Ground state of a quantum graph with one independent loop and five Dirichlet ends

The wires are AB, BC, BD, BE, DE, DF, FG, FH, AO, AO, CO, CO, EO of length 1. On each, the Hamiltonian is −d²/dx². At an end marked O, ψ = 0. At the vertices A to H, ψ is continuous and its outgoing slopes add up to zero. Bound the lowest level λ₁.

Bounds are rounded outwards (lower ones down, upper ones up), and the tabulated energies are rounded up. Gaps come from the printed bounds.

The total length is 13, and cutting DF, FG or FH would isolate a part from O, so rearrangement onto an interval with one free end gives λ₁ ≥ π²/676 ≥ 0.0146.

The torsion function w solves −w″ = 1. Its vertex values, named after the vertices, obey Σ(own − neighbour's)/ℓ = Σℓ/2, summed over a vertex's wires, of lengths ℓ:

6A − 2B = 3
−A + 4B − C − D − E = 2
−2B + 6C = 3
−2B + 6D − 2E − 2F = 3
−2B − 2D + 6E = 3
−2D + 6F − 2G − 2H = 3
−2F + 2G = 1
−2F + 2H = 1

So (A, B, C, D, E, F, G, H) = (100, 213, 100, 327, 209, 472, 501, 501)/58.

wire | ℓ | w, with x from the first end | maximum | ∫w | ∫w²
AB | 1 | 50/29 + 71x/29 − x²/2 | 3.672 at B | 2.782 | 8.06
BC | 1 | 213/58 − 42x/29 − x²/2 | 3.672 at B | 2.782 | 8.06
BD | 1 | 213/58 + 143x/58 − x²/2 | 5.638 at D | 4.739 | 22.78
BE | 1 | 213/58 + 25x/58 − x²/2 | 3.765 at x = 25/58 | 3.721 | 13.85
DE | 1 | 327/58 − 89x/58 − x²/2 | 5.638 at D | 4.704 | 22.47
DF | 1 | 327/58 + 3x − x²/2 | 236/29 at F | 6.971 | 49.12
FG | 1 | 236/29 + x − x²/2 | 8.638 at G | 8.471 | 71.78
FH | 1 | 236/29 + x − x²/2 | 8.638 at H | 8.471 | 71.78
AO | 1 | 50/29 − 71x/58 − x²/2 | 50/29 at A | 0.945 | 1.14
AO | 1 | 50/29 − 71x/58 − x²/2 | 50/29 at A | 0.945 | 1.14
CO | 1 | 50/29 − 71x/58 − x²/2 | 50/29 at C | 0.945 | 1.14
CO | 1 | 50/29 − 71x/58 − x²/2 | 50/29 at C | 0.945 | 1.14
EO | 1 | 209/58 − 90x/29 − x²/2 | 3.603 at E | 1.885 | 4.64

For a positive function, the least value of −w″/w is a lower bound (Barta), so λ₁ ≥ 1/max w ≥ 0.1157. As a trial state, w gives λ₁ ≤ ∫w/∫w² ≈ 48.31/277.1, at most 0.1744.

A bound on λ₂ comes from the trace of the Green function. Between vertices it is the inverse R of the conductance matrix, and 87R has the lower triangle

A: 34
B: 15 45
C: 5 15 34
D: 12 36 12 81
E: 9 27 9 39 51
F: 12 36 12 81 39 168
G: 12 36 12 81 39 168 255
H: 12 36 12 81 39 168 168 255

Setting ψ = 0 at all vertices lowers no level, and reduces Σ1/λₙ by T = Σℓ(Rᵤᵤ + Rᵤᵥ + Rᵥᵥ)/3 = (94 + 94 + 162 + 123 + 171 + 330 + 591 + 591 + 34 + 34 + 34 + 34 + 51)/261 = 781/87. It leaves the lowest levels π² and π². So 1/λ₁ ≤ T + 1/π², or λ₁ ≥ 0.1101, and 1/λ₂ ≤ T + 2/π² − 1/0.1744, or λ₂ ≥ 0.29.

With more digits, the energy of w is 48.3075/277.109 ≈ 0.174327, and its variance is 13/277.109 − 0.174327² ≈ 0.016523. Temple's bound is 0.174327 − 0.016523/(0.29 − 0.174327), so λ₁ ≥ 0.0314, no better than Barta's 0.1157. Each further step solves −v″ = w and replaces w by v. The table gives its energy and variance, and Temple's bound both with λ₂ ≥ 0.29 and with λ₂ ≥ 0.76, which an exact count of levels proves.

step | upper | variance | lower, with 0.29 | with 0.76 | smaller gap/upper | time so far
1 | 0.1744 | 0.01652 | 0.0314 | 0.1461 | 16% | <1 ms
2 | 0.160335 | 0.000355 | 0.15759 | 0.15974 | 0.37% | 2 ms
3 | 0.1597915 | 1.5×10⁻⁵ | 0.159676 | 0.159766 | 0.016% | 5 ms
4 | 0.15976784 | 6.5×10⁻⁷ | 0.1597628 | 0.1597667 | 0.00071% | 7 ms